Hydrogen in a hard sphere with an electric field and a magnetic field

In atomic units and without spin, H = ½(p + A)² − 1/r + 0.09z, with A = 0.25(−y, x, 0), in the continuum ball r < 4, with ψ = 0 at its wall. Enclose E, the lowest level with L_z = 0. Levels are counted within that sector.

Bounds are rounded outwards (lower ones and floors down, upper ones up). Gaps come from the printed numbers.

Split off U = 0.09z + 0.03125(x² + y²), which is at least −0.36 in the ball. The rest, including 0.25L_z, separates, and local energies bound its first levels:
level | orbital | at least | with U = −0.36
1 | 1s | −0.4833 | −0.8433
2 | 2p | 0.1435 | −0.2165
3 | 2s | 0.4202 | 0.0602
4 | 3d | 0.6213 | 0.2613

Try f = (4 − r)Y(0, 0), where Y(ℓ, m) are normalized spherical harmonics with Condon–Shortley signs.
  zY(0, 0) = r[(√3/3)Y(1, 0)], and ⟨r⟩ = 2.
  (x² + y²)Y(0, 0) = r²[(2/3)Y(0, 0) − (2√5/15)Y(2, 0)], and ⟨r²⟩ = 32/7.
With ⟨½p²⟩ = 5/16 and ⟨1/r⟩ = 5/8, E ≤ 0.3125 − 0.625 + 2/21 ≤ −0.2172, and the variance is 0.2336. Temple's bound E ≥ ⟨H⟩ − variance/(ρ − ⟨H⟩) needs a floor ρ under level 2 but above ⟨H⟩, and −0.2165 is one.

To raise it, replace U by sU − 0.36(1 − s), so that every level rises with s. A floor ρ for one level then stays valid at larger s. There, each negative root of (H − ρ)v = μ(H − ρ)²v in a basis gives a floor ρ + 1/μ for one of the levels below (Lehmann). With 105 polynomials, and each s chosen beforehand from their Ritz values:
s | floor used | new floors, from level 1 | seconds, given the matrices
0.35 | 0.2613 for level 4 | −0.7023, −0.0735, 0.2280 | 0.006
1 | 0.2280 for level 3 | −0.4480, 0.1644 | 0.008
With ρ = 0.1644 as the floor for level 2, the single function f gives about −0.21726 − 0.2336/0.3817, so E ≥ −0.83. Four orthogonal functions, each normalized, do better:
function | row of H | row of H² | coefficient
(4 − r)Y(0, 0) | −0.217, 0.394, 0.111, 0 | 0.2808, 0.1037, 0.0307, 0.0691 | 10
(4 − r)(r − 2)Y(0, 0) | 0.394, 0.549, 0.073, 0.095 | 0.1037, 1.1995, 0.1436, 0.2804 | −2
r(4 − r)Y(1, 0) | 0.111, 0.073, 0.302, 0.353 | 0.0307, 0.1436, 0.3258, 1.0855 | −6
r(4 − r)(r − 5/2)Y(1, 0) | 0, 0.095, 0.353, 1.560 | 0.0691, 0.2804, 1.0855, 4.8872 | 1
That mixture has ⟨H⟩ ≈ −39.016/141 ≈ −0.277, ⟨H²⟩ ≈ 32.3428/141 ≈ 0.2294 and variance 0.153, so −0.63 ≤ E ≤ −0.27.

Lehmann's lower bound is Temple's for the best mixture. Here it and Ritz's upper bound use polynomials in r, x, y and z that vanish at the wall, and Δ ≈ 0.612 is the distance to level 2.
degree | functions | Lehmann from −0.2165 | Lehmann from 0.1644 | Ritz | gap/Δ | seconds, given the matrices
1 | 1 | −307 | −0.83 | −0.21 | 1.0 | 0.004
2 | 3 | −1.34 | −0.65 | −0.39 | 0.42 | 0.004
3 | 6 | −0.67 | −0.525 | −0.441 | 0.14 | 0.004
4 | 10 | −0.469 | −0.4545 | −0.4475 | 0.011 | 0.006
5 | 15 | −0.4490 | −0.44833 | −0.44794 | 6.4e-4 | 0.004
7 | 28 | −0.4479656 | −0.44796408 | −0.44796322 | 1.4e-6 | 0.006
9 | 45 | −0.4479632471 | −0.44796324574 | −0.44796324494 | 1.3e-9 | 0.007

The best function has ⟨z⟩ ≈ −0.207 (f has 0) and ⟨x² + y²⟩ ≈ 1.36 (f has 3.05), and its largest weights are 0.9846 on Y(0, 0), 0.0141 on Y(1, 0), 0.0012 on Y(2, 0), 3.1e-5 on Y(3, 0) and 1.3e-6 on Y(4, 0) (uncertified).

Scaling the applied fields:
factor | steps in s | level 2's floor before | after | lower | upper
0.1 | 0 | 0.1075 | 0.1075 | −0.482890 | −0.482888
0.3 | 1 | 0.0355 | 0.1455 | −0.479897 | −0.479896
0.7 | 1 | −0.1085 | 0.1419 | −0.465410 | −0.465409
1 | 2 | −0.2165 | 0.1644 | −0.447964 | −0.447963
1.3 | 3 | −0.3245 | 0.1771 | −0.425903 | −0.425902